Raising a lower bound a few operators at a time: 6 electrons in 5 orbitals of the cation CO[NH3+]

The cation CH₆NO⁺ (SMILES CO[NH3+]). Bond lengths in Å: O–N 1.41; N–H7 1.04. We keep 6 electrons in 5 delocalized RHF/cc-pVDZ orbitals, named by their main parts, and freeze the other 20. Filled in the mean field: 1 = σ(O–N) + σ(N–H7) + sp(O), 2 = σ(N–H7) − sp(O), 3 = σ(O–N) − σ(N–H7) − sp(O). Empty: 4 = σ*(O–N), 5 = σ*(N–H7).

Let a_p and b_p remove an up and a down electron from orbital p, and E_pq = a_p†a_q + b_p†b_q. Then H = Σ h_pq E_pq + ½ Σ (pq|rs) (E_pq E_rs − δ_qr E_ps) is defined by these rounded integrals, with h_pq = h_qp and (pq|rs) = (qp|rs) = (rs|pq). Any others are set to zero. That can drop small repulsion integrals, apart from their mean field, which we add to h. With that and the rounding, this H is only a model of the active space. Energies are in millihartree.
h11 = −4095, h22 = −3494, h33 = −3378, h44 = −3063, h55 = −2340, h12 = 82, h13 = −134, h14 = −96, h15 = −166, h23 = −93, h24 = 253, h25 = −238, h34 = −19, h35 = 122, h45 = −178
(11|11) = 724, (11|22) = 510, (11|33) = 584, (11|44) = 666, (11|55) = 424, (22|22) = 624, (22|33) = 465, (22|44) = 512, (22|55) = 575, (33|33) = 606, (33|44) = 580, (33|55) = 385, (44|44) = 682, (44|55) = 451, (55|55) = 628
(12|12) = 113, (13|13) = 90, (14|14) = 130, (15|15) = 23, (23|23) = 110, (24|24) = 45, (25|25) = 116, (34|34) = 114, (35|35) = 43, (45|45) = 49
(11|12) = −64, (11|13) = 47, (11|14) = 60, (11|15) = 54, (11|23) = 57, (11|24) = −88, (11|25) = 52, (11|34) = 9, (11|35) = −32, (11|45) = 62, (22|12) = 80, (22|13) = 10, (22|14) = −37, (22|15) = 20, (22|23) = −69, (22|24) = −34, (22|25) = 46, (22|34) = −53, (22|35) = −23, (22|45) = −23, (33|12) = −71, (33|13) = −19, (33|14) = 30, (33|15) = 32, (33|23) = 88, (33|24) = −23, (33|25) = 44, (33|34) = 66, (33|35) = −20, (33|45) = 59, (44|12) = −31, (44|13) = 60, (44|14) = 29, (44|15) = 49, (44|23) = 37, (44|24) = −71, (44|25) = 68, (44|34) = 15, (44|35) = −33, (44|45) = 60, (55|12) = 103, (55|13) = 37, (55|14) = −55, (55|15) = −11, (55|23) = −114, (55|24) = −7, (55|25) = 10, (55|34) = −91, (55|35) = −16, (55|45) = −42
(12|13) = 39, (12|14) = −81, (12|15) = −11, (12|23) = −86, (12|24) = −2, (12|25) = 13, (12|34) = −63, (12|45) = −51, (13|14) = −31, (13|23) = −45, (13|24) = −24, (13|25) = 28, (13|34) = −49, (13|35) = −19, (13|45) = 8, (14|15) = 15, (14|23) = 41, (14|25) = −47, (14|34) = 74, (14|35) = 26, (14|45) = 28, (15|23) = 17, (15|24) = −24, (15|25) = 28, (15|34) = 15, (15|35) = −7, (15|45) = 10, (23|24) = −8, (23|25) = −7, (23|34) = 78, (23|35) = 13, (23|45) = 32, (24|25) = −30, (24|34) = 13, (24|35) = 12, (24|45) = −5, (25|34) = −23, (25|35) = −61, (25|45) = 31, (34|35) = 31, (34|45) = 21, (35|45) = −25

E₀ is the lowest energy of this finite-basis H for 6 electrons with total spin 0. ⟨H⟩ is linear in the moments γ_pq = ⟨E_pq⟩ and Γ(pq|rs) = ⟨E_pq E_rs⟩ − δ_qr γ_ps, the spin-free one- and two-electron reduced density matrices (RDMs). As H is real, we can take the state to be real, with γ_pq = γ_qp and Γ(pq|rs) = Γ(rs|pq) = Γ(qp|sr). Minimizing ⟨H⟩ over all values of the moments that meet a chosen set of necessary conditions is a semidefinite program, and gives a lower bound (the variational 2-RDM method, or bootstrap).

Our operators are the excitations E_pq, the triplet excitations M_pq = √6 b_p†a_q, the singlet pairs S_pq = b_q a_p + b_p a_q, the triplet pairs T_pq = √6 a_q a_p, the hole pairs S† and T†, and c_p = √2 a_p and c†. The square roots only clear fractions. Averaging a state over all directions of its spin leaves γ and Γ unchanged, so we always do so, for trial states too. Then γ and Γ determine the averages of our operators' products. Normal ordering gives
⟨E_pq†E_rs⟩ = δ_pr γ_qs + Γ(qp|rs)
⟨M_pq†M_rs⟩ = 3δ_pr γ_qs − Γ(qp|rs) − 2Γ(qs|rp)
⟨S_pq†S_rs⟩ = Γ(pr|qs) + Γ(ps|qr)

The N-representability conditions that we impose are:
- Sum rules, two for the number of electrons and one for the total spin: Σ γ_pp = 6, Σ_r Γ(pq|rr) = 5γ_pq and Σ_r Γ(pr|rq) = −γ_pq.
- Box bounds: 0 ≤ γ_pp ≤ 2, 0 ≤ Γ(pp|qq) ≤ 4, and any other γ is within ±1 and Γ within ±2.
- ⟨A†A⟩ ≥ 0 for each single operator A above.
- The square O†O has ⟨O†O⟩ ≥ 0 for every real combination O of the operators in a chosen basis, so that their moment matrix ⟨A†B⟩ is positive semidefinite. It has a block for each type of operator, and the constant 1 counts as type E. Complete blocks give the P (S, T), Q (S†, T†) and G (E, M) conditions.

This H is small enough to diagonalize, so we do that first. To make a trial state, we take the main kets of the exact lowest state, and optimize and round their amplitudes. This trial state, which we don't normalize, gives an upper bound. In its kets, pq creates the singlet pair a_p†b_q† + a_q†b_p†, and pp creates a_p†b_p†.
ψ = 200|11 22 33⟩ − 17|11 22 44⟩ − 12|11 33 55⟩ − 11|22 33 44⟩ + 9|13 22 44⟩ − 7|11 23 55⟩ − 5|11 22 45⟩ − 5|11 22 55⟩ − 4|11 33 44⟩ + 3|11 33 45⟩ − 3|12 33 45⟩ + 3|12 33 55⟩ + 3|13 22 45⟩ + 2|11 23 44⟩ + 2|11 25 34⟩ + 2|11 44 55⟩ − 2|22 33 55⟩ + |14 25 33⟩ − |22 33 45⟩
Its energy is U ≈ −14415.878, and its correlation energy, counted from its first ket, is 46. The orbitals hold 1.99, 1.99, 1.97, 0.03 and 0.02 electrons. By the gap we mean U minus the lower bound, and by a gain or loss a rise or fall of the lower bound. We also solve with complete blocks beforehand, and use that bound and E₀ to judge our progress and decide when to stop.

We start with these operators in the basis:
Complete blocks: S†, T†
The bound is then −14870.

At each step we look for single operators or small groups that would rule out the current minimizer, and shortlist them, mainly by cheap estimates that use ψ. We try each candidate by solving again, and keep the one that raises the bound most per operator. Those that we show or work through are picked afterwards: the winner, and a sample that favours large gains and violations. Choices are made before rounding, and ties or very near ties are broken arbitrarily. Gains, losses and computed bounds follow from the rounded gaps, so a very small gain or loss shows as zero. Moments, matrix entries, weights and other diagnostics are each rounded from unrounded values, so they can disagree in the last digits, or show as zero when small. Numbers are computed in floating point unless they are called proved. Proved bounds are rounded outwards, and the windows between them come from the printed numbers, as do percentages. By the minimizer we mean the optimal moments, taken near their analytic centre if they aren't unique.

In tables, O combines the new operators, and perhaps some already in the basis, so that its square has a negative average at the minimizer.

Steps 1 and 2, showing only what we keep:
step | gap | add | O | ⟨O†O⟩ | in ψ | gain
1 | 454 | S45, S55 | S45 − S55 | −5.4 | 0.04 | 250
2 | 204.1 | S44 | S44 + S55 | −7.4 | 0.11 | 84.3

The dual solution is a certificate: it writes ⟨H⟩ as the bound plus nonnegative terms, such as weighted squares. A term's slack is its value in ψ, so the slacks add up to the gap and show where the bound, or ψ, falls short. In a tight certificate, an operator's square can therefore have a large weight only if the operator nearly annihilates ψ. A certificate's split into squares isn't unique, so squares that we quote in different places can come from different splits. If a square averages to −v at the minimizer, forcing it up to zero should raise the bound by about kv²/2, where k is its stiffness. A new operator often gains more than that, since it allows other squares too. One extra solve gives the stiffness of every square: 1/k = gᵀ(∇²Φ)⁻¹g, where g is the gradient of that average with respect to the independent moments, and Φ = −μ Σ log det is the interior-point solver's barrier, summed over the blocks and scalar inequalities, at the central path's point with μ = gap/200.

Step 3. The gap is 119.8. We try 22 candidates, and show 10.
Terms with most slack, taking at most one from each block: the square of S35† + 0.74 S15† − 0.69 S25† − 0.49 S24† + … with weight 93 has 43; the square of T23† − 0.67 T12† − 0.4 T24† + 0.37 T13† + … with weight 60 has 25.
The off-diagonal moments that lower the minimizer's energy most, relative to ψ, are Γ(34|55) = 0.17 (0.00 in ψ; coefficient −182 in ⟨H⟩, counting every term with this moment), Γ(14|25) = 0.32 (0.05 in ψ; coefficient −94 in ⟨H⟩) and γ24 = −0.04 (0.00 in ψ; coefficient 506 in ⟨H⟩).
add | lowest eigenvector of the enlarged matrix | eigenvalue −v | eigenvector's square in ψ | k | kv²/2 | gain
E34, E44, E55 | 0.6 E34 − 0.6 E55 + 0.5 E44 | −0.22 | 0.034 | 480 | 12 | 13.7
M24, M34, M44 | 0.7 M44 − 0.6 M34 + 0.4 M24 | −0.39 | 0.028 | 110 | 8.4 | 11.7
M34, M55 | 0.7 M55 + 0.7 M34 | −0.29 | 0.036 | 140 | 5.9 | 6.6
M35, M45 | 0.7 M45 + 0.7 M35 | −0.46 | 0.031 | 110 | 12 | 13.5
S14 | 0.6 S14 + 0.5 S44 + 0.5 S45 + 0.3 S55 | −0.21 | 0.040 | 360 | 7.9 | 9.9
S15 | 0.7 S15 − 0.6 S55 + 0.2 S44 − 0.09 S45 | −0.14 | 0.019 | 310 | 3.0 | 3.9
S23 | 0.8 S55 − 0.5 S45 − 0.08 S23 − 0.04 S44 | −0.013 | 0.020 | 3300 | 0.3 | 0.7
S25 | 0.7 S25 − 0.5 S55 + 0.5 S45 − 0.07 S44 | −0.26 | 0.015 | 290 | 10 | 9.5
S34 | 0.7 S34 + 0.6 S44 − 0.3 S55 + 0.2 S45 | −0.32 | 0.031 | 200 | 10 | 11.1
S35 | 0.7 S35 − 0.6 S45 + 0.2 S44 + 0.2 S55 | −0.25 | 0.011 | 340 | 11 | 14.5
We keep S35. Since S35 takes an electron from the nearly empty σ*(N–H7), it nearly annihilates ψ, and its square averages to only 0.013 there. The new certificate has S35 in the square of S35 − 0.67 S45 + 0.15 S55 + 0.09 S44, with weight 72, and its cross terms with S35 supply −96 of the coefficient −182 of Γ(34|55) in ⟨H⟩.

Step 4. The gap is 105.3. We try 22 candidates, and show 12.
Slack in each block or other part of the certificate, leaving out any that rounds to zero: single operators 2, S 6, S† 67, T† 30.
(a) The minimizer has Γ(25|54) = −0.15 (0.00 in ψ; coefficient 62 in ⟨H⟩), Γ(24|55) = −0.13 (0.00 in ψ; coefficient −14 in ⟨H⟩), Γ(22|55) = 0.05, Γ(25|52) = 0.01, Γ(44|55) = 0.16 and Γ(45|54) = −0.07. For O = S25 + 0.9 S45,
⟨O†O⟩ = [Γ(22|55) + Γ(25|52)] + 0.81[Γ(44|55) + Γ(45|54)] + 1.8[Γ(24|55) + Γ(25|54)] = 0.06 + 0.07 − 0.50 = −0.37, against 0.015 in ψ.
Adding S25 would give the enlarged matrix the lowest eigenvalue −0.31, whose eigenvector's square has stiffness 380, which suggests a gain of 18. It gains 18.9.
(b) The minimizer has Γ(25|55) = 0.10 (0.00 in ψ; coefficient 20 in ⟨H⟩), γ55 = 0.08, Γ(45|55) = 0.04 and Γ(55|55) = 0.04. For O = E45 + 0.9 E25 − 0.5 E55,
⟨O†O⟩ = [γ55 + Γ(45|54)] + 0.81[γ55 + Γ(25|52)] + 0.25[γ55 + Γ(55|55)] + 1.8Γ(25|54) − Γ(45|55) − 0.9Γ(25|55) = 0.01 + 0.07 + 0.03 − 0.27 − 0.04 − 0.09 = −0.29, against 0.041 in ψ.
Adding E25, E45 and E55 would give eigenvalue −0.13 and stiffness 930, so we expect 7.9. They gain 10.7.
Gains from other candidates: M24 and M44 → 5.0; M24, M54 and M55 → 17.9; S11 → 1.1; S12 → 1.0; S13 → 3.1; S15 → 11.8; S23 → 0.6; S24 → 15.4; S33 → 5.5; S34 → 4.9.
We keep S25, which takes a singlet pair from σ(N–H7) − sp(O) and σ*(N–H7). Since S25 takes an electron from the nearly empty σ*(N–H7), it nearly annihilates ψ, and its square averages to only 0.0084 there. The new certificate has S25 in the square of S35 − 0.67 S25 − 0.61 S45 + 0.14 S55 + …, with weight 127, and its cross terms with S25 supply −171 of the coefficient −228 of Γ(23|55) in ⟨H⟩.

Step 5. The gap is 86.4. We try 23 candidates, and show 9.
Terms with most slack: the square of T23† − 0.68 T12† + 0.36 T13† − 0.26 T24† + … with weight 69 has 21; the square of S15† + 0.99 S23† − 0.82 S14† − 0.81 S22† + … with weight 62 has 20.
Off the diagonal, the energy is lowered most by Γ(14|25) = 0.35 (0.05 in ψ; coefficient −94 in ⟨H⟩), Γ(25|25) = −0.27 (−0.12 in ψ; coefficient 116 in ⟨H⟩) and Γ(25|34) = 0.43 (0.04 in ψ; coefficient −46 in ⟨H⟩).
The minimizer has Γ(25|45) = −0.16 (0.00 in ψ; coefficient 62 in ⟨H⟩) and Γ(44|55) = 0.14 (0.00 in ψ). For A = M54, B = M25 and C = M35,
⟨A†A⟩ = 3γ44 − 2Γ(44|55) − Γ(45|54) = 0
⟨A†B⟩ = −3Γ(25|45) = 0.47, ⟨B†B⟩ = 3γ55 − 2Γ(22|55) − Γ(25|52) = 0.17
⟨A†C⟩ = −3Γ(35|45) = −0.29, ⟨B†C⟩ = −2Γ(23|55) − Γ(25|53) = −0.04, ⟨C†C⟩ = 3γ55 − 2Γ(33|55) − Γ(35|53) = 0.15
So O = A − 0.7B + 0.4C has ⟨O†O⟩ = −0.76, against 0.12 in ψ.
Adding M25, M35 and M54 would give eigenvalue −0.46 and stiffness 33, so we expect 3.5. They gain 4.0.
Other candidates:
add | eigenvector | −v | in ψ | k | kv²/2 | gain
E14, E44, E55 | 0.6 E14 + 0.6 E44 − 0.5 E55 | −0.12 | 0.032 | 780 | 5.6 | 8.0
M15, M45 | 0.7 M45 + 0.7 M15 | −0.23 | 0.027 | 160 | 4.2 | 6.1
M15, M45, M55 | 0.6 M45 + 0.6 M15 + 0.5 M55 | −0.36 | 0.023 | 170 | 11 | 16.1
M25, M52, M54 | 0.7 M54 − 0.7 M25 + 0.09 M52 | −0.43 | 0.064 | 33 | 3.1 | 3.2
S12 | 0.7 S55 − 0.6 S45 + 0.2 S44 + 0.09 S12 + … | −0.016 | 0.025 | 4700 | 0.6 | 1.3
S14 | 0.7 S14 + 0.6 S44 + 0.4 S45 + 0.3 S55 + … | −0.24 | 0.042 | 380 | 11 | 12.4
S15 | 0.7 S15 + 0.5 S44 − 0.3 S45 + 0.2 S35 + … | −0.18 | 0.020 | 240 | 3.9 | 10.6
S24 | 0.7 S24 + 0.7 S55 + 0.3 S44 − 0.06 S45 + … | −0.27 | 0.035 | 87 | 3.2 | 3.4
We keep S14. The new certificate has S14 in the square of S45 + 0.98 S44 + 0.84 S14 − 0.23 S35 + …, with weight 40, and its cross terms with S14 supply 67 of the coefficient 98 of Γ(15|44) in ⟨H⟩.

Step 6. The gap is 74.0. We try 22 candidates.
As a check, we then solve for each operator not yet in block S, with these gains: S11 → 0.9; S12 → 1.1; S13 → 3.3; S15 → 3.4; S22 → 4.7; S23 → 0.4; S24 → 3.4; S33 → 4.7; S34 → 5.3.
The best of these is also the best of our candidates. We keep S34. The new certificate has S34 in the square of S45 − 0.84 S35 + 0.55 S34 − 0.33 S55 + …, with weight 61, and its cross terms with S34 supply −44 of the coefficient −50 of Γ(35|45) in ⟨H⟩.

Step 7. The gap is 68.7. We try 22 candidates, and show 7.
The minimizer has Γ(14|54) = −0.088 (0.00 in ψ; coefficient 56 in ⟨H⟩), Γ(44|55) = 0.13 (0.00 in ψ), γ44 = 0.07, γ55 = 0.07, Γ(11|44) = 0.09, Γ(14|41) = −0.04 and Γ(45|54) = −0.06. For O = M45 − 0.9 M14,
⟨O†O⟩ = [3γ55 − 2Γ(44|55) − Γ(45|54)] + 0.81[3γ44 − 2Γ(11|44) − Γ(14|41)] + 5.4Γ(14|54) = 0.01 + 0.06 − 0.48 = −0.41, against 0.069 in ψ.
Adding M14 and M45 would give eigenvalue −0.23 and stiffness 49, so we expect 1.3. They gain 1.7.
Other candidates:
add | eigenvector | −v | in ψ | k | kv²/2 | gain
E25, E41, E43 | E25 − 0.2 E43 − 0.2 E41 | −0.11 | 0.13 | 1200 | 7.3 | 10.2
M25, M54 | 0.8 M54 − 0.6 M25 | −0.31 | 0.066 | 37 | 1.8 | 2.5
M45, M55 | 0.7 M45 + 0.7 M55 | −0.11 | 0.032 | 360 | 2.2 | 3.3
S15 | 0.7 S15 + 0.7 S44 + 0.2 S55 + 0.2 S35 + … | −0.12 | 0.041 | 140 | 1.0 | 1.9
S24 | 0.7 S24 + 0.6 S55 + 0.2 S44 − 0.2 S45 + … | −0.22 | 0.033 | 110 | 2.7 | 3.1
S33 | 0.8 S44 + 0.5 S45 + 0.2 S14 + 0.1 S33 + … | −0.067 | 0.037 | 940 | 2.1 | 5.0
We keep S33. To see why S44 and S33 go together, note that S44|11 22 44⟩ = S33|11 22 33⟩. These kets have amplitudes −17 and 200 in ψ, so they cancel in S44 + 0.085 S33. Its square averages to 0.030 in ψ, against 0.058 for S44 alone. The new certificate has S33 in the square of S45 + 0.99 S44 + 0.81 S14 + 0.15 S33 + …, with weight 45, and its cross terms with S33 supply 27 of the coefficient 114 of Γ(34|34) in ⟨H⟩.

Step 8. The gap is 63.7. We try 22 candidates, and show 6.
Terms with most slack: the square of T23† − 0.67 T12† + 0.36 T13† + 0.22 T45† + … with weight 76 has 20; the square of S22† − 0.78 S23† + 0.7 S24† + 0.52 S12† + … with weight 101 has 13.
Off the diagonal, the energy is lowered most by Γ(14|25) = 0.34 (0.05 in ψ; coefficient −94 in ⟨H⟩), Γ(25|34) = 0.43 (0.04 in ψ; coefficient −46 in ⟨H⟩), Γ(25|25) = −0.26 (−0.12 in ψ; coefficient 116 in ⟨H⟩) and Γ(14|34) = −0.16 (−0.09 in ψ; coefficient 148 in ⟨H⟩).
The minimizer has Γ(25|45) = −0.12 (0.00 in ψ; coefficient 62 in ⟨H⟩), Γ(22|44) = 0.03, Γ(24|42) = 0.00 and Γ(55|55) = 0.05. For O = S24 + 0.9 S55,
⟨O†O⟩ = [Γ(22|44) + Γ(24|42)] + 1.62Γ(55|55) + 3.6Γ(25|45) = 0.03 + 0.08 − 0.43 = −0.32, against 0.054 in ψ.
Adding S24 would give eigenvalue −0.21 and stiffness 120, so we expect 2.6. It gains 3.3.
Other candidates:
add | eigenvector | −v | in ψ | k | kv²/2 | gain
E14, E52 | E14 − 0.2 E52 | −0.034 | 0.053 | 2200 | 1.3 | 2.1
E25, E34, E52 | 0.8 E34 − 0.5 E25 − 0.2 E52 | −0.081 | 0.10 | 1300 | 4.3 | 6.5
E25, E41, E43 | E25 − 0.2 E43 − 0.2 E41 | −0.10 | 0.12 | 1400 | 7.0 | 10.4
M25, M54 | 0.8 M54 − 0.6 M25 | −0.30 | 0.066 | 43 | 1.9 | 2.4
S13 | 0.8 S44 + 0.5 S45 + 0.2 S14 + 0.2 S13 + … | −0.042 | 0.021 | 1700 | 1.5 | 3.5
We keep E25, E41 and E43. The new certificate has E41 in the square of E25 − 0.13 E43 − 0.1 E41, with weight 179, and its cross terms with E41 supply −37 of the coefficient −94 of Γ(14|25) in ⟨H⟩.

Step 9. The gap is 53.3. We try 36 candidates, and show 10.
The minimizer has Γ(25|34) = 0.26 (0.04 in ψ; coefficient −46 in ⟨H⟩) and Γ(25|43) = 0.03 (−0.01 in ψ; coefficient −46 in ⟨H⟩). For A = E34, B = E25, C = E35 and D = E52,
⟨A†A⟩ = γ44 + Γ(34|43) = 0.048
⟨A†B⟩ = Γ(25|43) = 0.034, ⟨B†B⟩ = γ55 + Γ(25|52) = 0.05
⟨A†C⟩ = γ45 + Γ(34|53) = −0.002, ⟨B†C⟩ = Γ(25|53) = 0.00, ⟨C†C⟩ = γ55 + Γ(35|53) = 0.03
⟨A†D⟩ = Γ(25|34) = 0.26, ⟨B†D⟩ = Γ(25|25) = −0.25, ⟨C†D⟩ = Γ(25|35) = 0.14, ⟨D†D⟩ = γ22 + Γ(25|52) = 1.94
So O = A − 0.9B + 0.5C − 0.3D has ⟨O†O⟩ = −0.13, against 0.13 in ψ.
Adding E34, E35 and E52 would give eigenvalue −0.16 and stiffness 1200, so we expect 15. They gain 16.7, and separately they gain 6.1, 1.9 and 4.2.
Other candidates:
add | eigenvector | −v | in ψ | k | kv²/2 | gain
E14, E34, E52 | 0.6 E25 − 0.5 E34 − 0.5 E14 + 0.2 E52 + … | −0.17 | 0.063 | 1000 | 14 | 16.3
E34 | 0.7 E25 − 0.7 E34 − 0.2 E43 − 0.1 E41 | −0.066 | 0.037 | 2200 | 4.8 | 6.1
E34, E52 | 0.7 E25 − 0.7 E34 + 0.2 E52 − 0.2 E43 + … | −0.13 | 0.055 | 1200 | 10 | 11.5
E52 | E25 − 0.1 E43 + 0.1 E52 − 0.1 E41 | −0.031 | 0.048 | 5900 | 2.8 | 4.2
E54 | 0.8 E25 + 0.6 E54 − 0.1 E43 − 0.05 E41 | −0.091 | 0.035 | 400 | 1.7 | 2.4
M25, M52, M54 | 0.7 M54 − 0.7 M25 + 0.08 M52 | −0.35 | 0.061 | 45 | 2.8 | 2.7
M25, M54 | 0.8 M54 − 0.6 M25 | −0.31 | 0.065 | 46 | 2.2 | 2.5
S22 | 0.8 S55 + 0.4 S44 + 0.2 S35 + 0.1 S22 + … | −0.061 | 0.036 | 1400 | 2.6 | 2.8
S24 | 0.7 S24 + 0.7 S55 + 0.1 S14 − 0.07 S45 + … | −0.22 | 0.029 | 120 | 2.9 | 3.4
We keep E34.

Step 10. The gap is 47.2. We try 35 candidates, and show 7.
Terms with most slack: the square of S23† − 0.95 S22† − 0.79 S24† − 0.41 S12† + … with weight 99 has 13; the square of E25 − 0.3 E34 − 0.15 E43 − 0.11 E41 with weight 199 has 9; the square of T13† + 0.32 T23† − 0.28 T24† + 0.21 T34† + … with weight 52 has 3.8.
Off the diagonal, the energy is lowered most by γ25 = 0.028 (0.000 in ψ; coefficient −476 in ⟨H⟩), Γ(25|25) = −0.22 (−0.12 in ψ; coefficient 116 in ⟨H⟩) and Γ(14|25) = 0.17 (0.05 in ψ; coefficient −94 in ⟨H⟩).
The minimizer has Γ(14|35) = −0.24 (−0.03 in ψ; coefficient 52 in ⟨H⟩) and Γ(14|25) = 0.17 (0.05 in ψ; coefficient −94 in ⟨H⟩). For A = E14, B = E25, C = E52 and D = E53,
⟨A†A⟩ = γ44 + Γ(14|41) = 0.023
⟨A†B⟩ = Γ(14|52) = 0.000, ⟨B†B⟩ = γ55 + Γ(25|52) = 0.05
⟨A†C⟩ = Γ(14|25) = 0.17, ⟨B†C⟩ = Γ(25|25) = −0.22, ⟨C†C⟩ = γ22 + Γ(25|52) = 1.95
⟨A†D⟩ = Γ(14|35) = −0.24, ⟨B†D⟩ = Γ(25|35) = 0.15, ⟨C†D⟩ = γ23 + Γ(25|53) = 0.00, ⟨D†D⟩ = γ33 + Γ(35|53) = 1.94
So O = A − 0.6B − 0.2C + 0.2D has ⟨O†O⟩ = −0.056, against 0.11 in ψ.
Adding E14, E52 and E53 would give eigenvalue −0.12 and stiffness 1300, so we expect 9.4. They gain 16.8, and separately they gain 1.8, 5.4 and 2.5.
Other candidates:
add | eigenvector | −v | in ψ | k | kv²/2 | gain
E14, E52 | 0.6 E25 − 0.6 E14 − 0.5 E34 + 0.2 E52 + … | −0.088 | 0.046 | 1600 | 6.2 | 10.2
E35, E52 | 0.6 E25 − 0.6 E35 − 0.5 E34 + 0.2 E52 + … | −0.087 | 0.056 | 2000 | 7.6 | 10.6
E52 | 0.7 E25 − 0.6 E34 + 0.2 E52 − 0.1 E43 + … | −0.047 | 0.043 | 3800 | 4.2 | 5.4
M25, M54 | 0.8 M54 − 0.7 M25 | −0.33 | 0.065 | 49 | 2.7 | 2.9
S11 | 0.8 S44 + 0.4 S55 + 0.3 S45 + 0.07 S11 + … | −0.019 | 0.023 | 2600 | 0.5 | 1.3
S24 | 0.7 S55 + 0.7 S24 + 0.08 S14 + 0.07 S44 + … | −0.23 | 0.029 | 130 | 3.4 | 3.7
We keep E14, E52 and E53.

Step 11. The gap is 30.4. We try 31 candidates, and show 7.
Terms with most slack: the square of S24† − 0.77 S23† + 0.63 S22† + 0.32 S12† + … with weight 102 has 8; the square of E25 − 0.93 E34 − 0.91 E14 − 0.21 E43 + … with weight 93 has 2.9; the square of S44 + 0.85 S45 + 0.85 S14 + 0.61 S34 + … with weight 46 has 2.5.
Off the diagonal, the energy is lowered most by γ25 = 0.05 (0.00 in ψ; coefficient −476 in ⟨H⟩), Γ(25|45) = −0.15 (0.00 in ψ; coefficient 62 in ⟨H⟩), Γ(33|34) = −0.06 (0.00 in ψ; coefficient 132 in ⟨H⟩) and Γ(25|35) = 0.13 (0.07 in ψ; coefficient −122 in ⟨H⟩).
add | eigenvector | −v | in ψ | k | kv²/2 | gain
E11 | 0.6 E34 − 0.6 E25 + 0.5 E14 + 0.05 E11 + … | −0.0086 | 0.020 | 11000 | 0.4 | 0.9
E33 | 0.6 E34 − 0.6 E25 + 0.5 E14 + 0.05 E33 + … | −0.0092 | 0.021 | 10000 | 0.4 | 1.0
E54 | 0.7 E25 + 0.6 E54 + 0.2 E14 + 0.05 E52 + … | −0.12 | 0.023 | 490 | 3.5 | 5.1
M45, M52 | M45 − 0.07 M52 | −0.032 | 0.075 | 1500 | 0.8 | 0.9
S15 | 0.7 S44 + 0.7 S15 + 0.06 S45 + 0.05 S33 + … | −0.22 | 0.024 | 150 | 3.6 | 3.9
S22 | 0.8 S55 + 0.5 S44 − 0.2 S25 + 0.1 S22 + … | −0.038 | 0.021 | 2400 | 1.7 | 2.4
S24 | 0.7 S55 + 0.7 S24 + 0.06 S14 − 0.04 S34 + … | −0.26 | 0.029 | 140 | 4.7 | 4.5
We keep E54, which moves an electron from σ*(O–N) to σ*(N–H7). The new certificate has E54 in the square of E14 + 0.5 E25 + 0.45 E34 + 0.25 E54 + …, with weight 185, and its cross terms with E54 supply 46 of the coefficient 62 of Γ(25|45) in ⟨H⟩.

Step 12. The gap is 25.31. We try 31 candidates, and show 6.
add | eigenvector | −v | in ψ | k | kv²/2 | gain
1 | 0.6 E34 − 0.6 E25 + 0.4 E14 + 0.1 + … | −0.011 | 0.019 | 7300 | 0.44 | 1.07
E45 | 0.8 E14 + 0.6 E45 + 0.1 E25 + 0.05 E54 + … | −0.087 | 0.0091 | 530 | 2.0 | 2.87
M14, M45 | 0.7 M45 − 0.7 M14 | −0.31 | 0.038 | 58 | 2.8 | 2.51
S11 | 0.8 S44 + 0.4 S14 + 0.3 S55 + 0.07 S11 + … | −0.017 | 0.022 | 4000 | 0.58 | 1.17
S15 | 0.7 S44 + 0.7 S15 + 0.06 S33 + 0.06 S55 + … | −0.19 | 0.024 | 140 | 2.5 | 2.49
S22 | 0.8 S55 + 0.5 S44 − 0.3 S45 + 0.1 S22 + … | −0.045 | 0.024 | 2100 | 2.1 | 3.03
We keep S22, which takes a singlet pair from σ(N–H7) − sp(O). Note that S55|11 33 55⟩ = S22|11 22 33⟩. These kets have amplitudes −12 and 200 in ψ, so they cancel in S55 + 0.06 S22. Its square averages to 0.014 in ψ, against 0.029 for S55 alone. The new certificate has S22 in the square of S55 + 0.77 S35 − 0.72 S25 + 0.11 S22 + …, with weight 48, and its cross terms with S22 supply 21 of the coefficient 116 of Γ(25|25) in ⟨H⟩.

Step 13. The gap is 22.28. We try 29 candidates, and show 7.
Terms with most slack: the square of S15† + 0.54 S22† + 0.51 S12† + 0.33 S25† + … with weight 112 has 4.3; the square of E14 + 0.89 E34 − 0.87 E25 + 0.18 E43 + … with weight 137 has 2.2.
Off the diagonal, the energy is lowered most by Γ(33|34) = −0.07 (0.00 in ψ; coefficient 132 in ⟨H⟩), Γ(25|35) = 0.14 (0.07 in ψ; coefficient −122 in ⟨H⟩), Γ(14|54) = −0.10 (0.00 in ψ; coefficient 56 in ⟨H⟩) and Γ(14|33) = −0.08 (0.00 in ψ; coefficient 60 in ⟨H⟩).
add | eigenvector | −v | in ψ | k | kv²/2 | gain
E11 | 0.7 E34 + 0.6 E14 − 0.2 E25 + 0.04 E11 + … | −0.0062 | 0.012 | 12000 | 0.23 | 0.59
E45 | 0.8 E14 + 0.6 E45 + 0.1 E25 + 0.04 E41 + … | −0.081 | 0.0088 | 520 | 1.7 | 2.43
M14, M45 | 0.7 M45 − 0.7 M14 | −0.28 | 0.038 | 59 | 2.3 | 2.13
M44, M55 | 0.7 M55 + 0.7 M44 | −0.022 | 0.0015 | 1800 | 0.44 | 0.36
S13 | 0.8 S44 + 0.4 S14 + 0.4 S45 + 0.1 S13 + … | −0.031 | 0.017 | 3000 | 1.4 | 2.15
S15 | 0.7 S44 + 0.7 S15 + 0.07 S14 + 0.06 S33 + … | −0.18 | 0.024 | 140 | 2.3 | 2.41
S23 | 0.9 S55 − 0.3 S44 − 0.3 S45 − 0.2 S23 + … | −0.043 | 0.024 | 1600 | 1.5 | 2.35
We keep E45, which moves an electron from σ*(N–H7) to σ*(O–N).

Steps 14 to 19, showing only what we keep:
step | gap | add | O | ⟨O†O⟩ | in ψ | gain
14 | 19.85 | E35 | E35 − 0.1 E52 + 0.06 E53 | −0.011 | 0.013 | 2.34
15 | 17.51 | S13 | S44 + 0.6 S14 + 0.6 S45 + 0.2 S13 + 0.1 S33 | −0.042 | 0.040 | 2.32
16 | 15.19 | E42 | E35 + 0.06 E42 − 0.06 E52 + 0.05 E53 + 0.02 E43 | −0.0041 | 0.0082 | 1.60
17 | 13.59 | S11 | S44 + 0.1 S11 + 0.1 S13 + 0.1 S33 + 0.05 S22 | −0.016 | 0.015 | 1.56
18 | 12.03 | E15 | E34 + 0.9 E15 + 0.1 E43 + 0.06 E41 | −0.011 | 0.0028 | 1.70
19 | 10.33 | E24, E51, E55 | E24 − 0.7 E15 + 0.3 E55 + 0.1 E42 − 0.05 E51 | −0.012 | 0.017 | 2.41

With 26 operators added, the bound is −14423.80 and the gap is 7.92. We stop here to keep the program small.

To judge what completing one block would gain, we can add up kv²/2 over the negative eigenvectors that it would have at the last minimizer:
block | lowest eigenvalue | Σ kv²/2 | gain
E | −0.012 | 0.95 | 2.52
M | −0.065 | 1.8 | 2.51
S | −0.024 | 0.80 | 1.37
T | 0.0007 | 0 | 0.00
Completing every block, which gives all of P, Q and G, would leave a gap of 2.195. Adding the T1 and T2 conditions as well, ⟨O†O + OO†⟩ ≥ 0 for every cubic O, would leave 0.898.

Call an orbital full if it holds over 1.5 electrons in ψ, empty if under 0.5, and otherwise half-full. This is what the bound loses when a whole class of operators is taken out of the basis, leaving aside the constant and any linear operators:
block | takes electrons from | puts them into | operators | loss
E | empty | full | 6 | 47.1
E | full | empty | 6 | 43.2
E | empty | empty | 3 | 10.18
S | full, full | – | 4 | 7.56
S | empty, full | – | 4 | 3.72
S | empty, empty | – | 3 | 14.55
S† | – | full, full | 6 | 5527
S† | – | empty, full | 6 | 3093
S† | – | empty, empty | 3 | 26.8
T† | – | full, full | 3 | 2598
T† | – | empty, full | 6 | 2615
T† | – | empty, empty | 1 | 0.27

Every eigenstate is also stationary, with ⟨[H, E_pq]⟩ = 0, which is linear in the same moments.
This is what the most violated of these conditions would have gained at step 2, where the gap was 204.1 and our choice gained 84.3:
condition | value at the minimizer | gain
⟨[H, E14]⟩ = 0 | 12 | 0.1
⟨[H, E15]⟩ = 0 | −17 | 0.1
⟨[H, E25]⟩ = 0 | −73 | 2.2
⟨[H, E35]⟩ = 0 | 49 | 1.1
⟨[H, E45]⟩ = 0 | −184 | 37.9
Imposing them for all p and q gains 42.5 at that step, 0.26 with the final basis, and 0.000 with complete blocks.

The sum-of-squares certificate for the conditions that we chose, rounded to rational numbers and verified in exact arithmetic, proves E₀ ≥ −14423.80. These are some of its main squares:
weight | operator | slack
325 | E14 + 0.51 E34 − 0.21 E25 + 0.14 E15 + … | 0.5
295 | E25 − 0.42 E35 − 0.28 E24 + 0.26 E15 + … | 1.0
158 | S23† + 0.44 S34† − 0.31 S14† − 0.22 S22† + … | 0.5
121 | S11† + 0.34 S14† − 0.31 S24† + 0.25 S22† + … | 0.3
80 | S44 + 0.52 S34 + 0.51 S14 + 0.33 S45 + … | 0.4
80 | S22† + 0.28 S24† + 0.18 S33† − 0.17 S35† + … | 0.2

With the trial state, we have proved −14423.80 ≤ E₀ ≤ −14415.87, a window of 7.93, or 17% of ψ's correlation energy. Our earlier diagonalization gave E₀ ≈ −14416.77, so the lower bound is off by 7.03 and the upper by 0.90.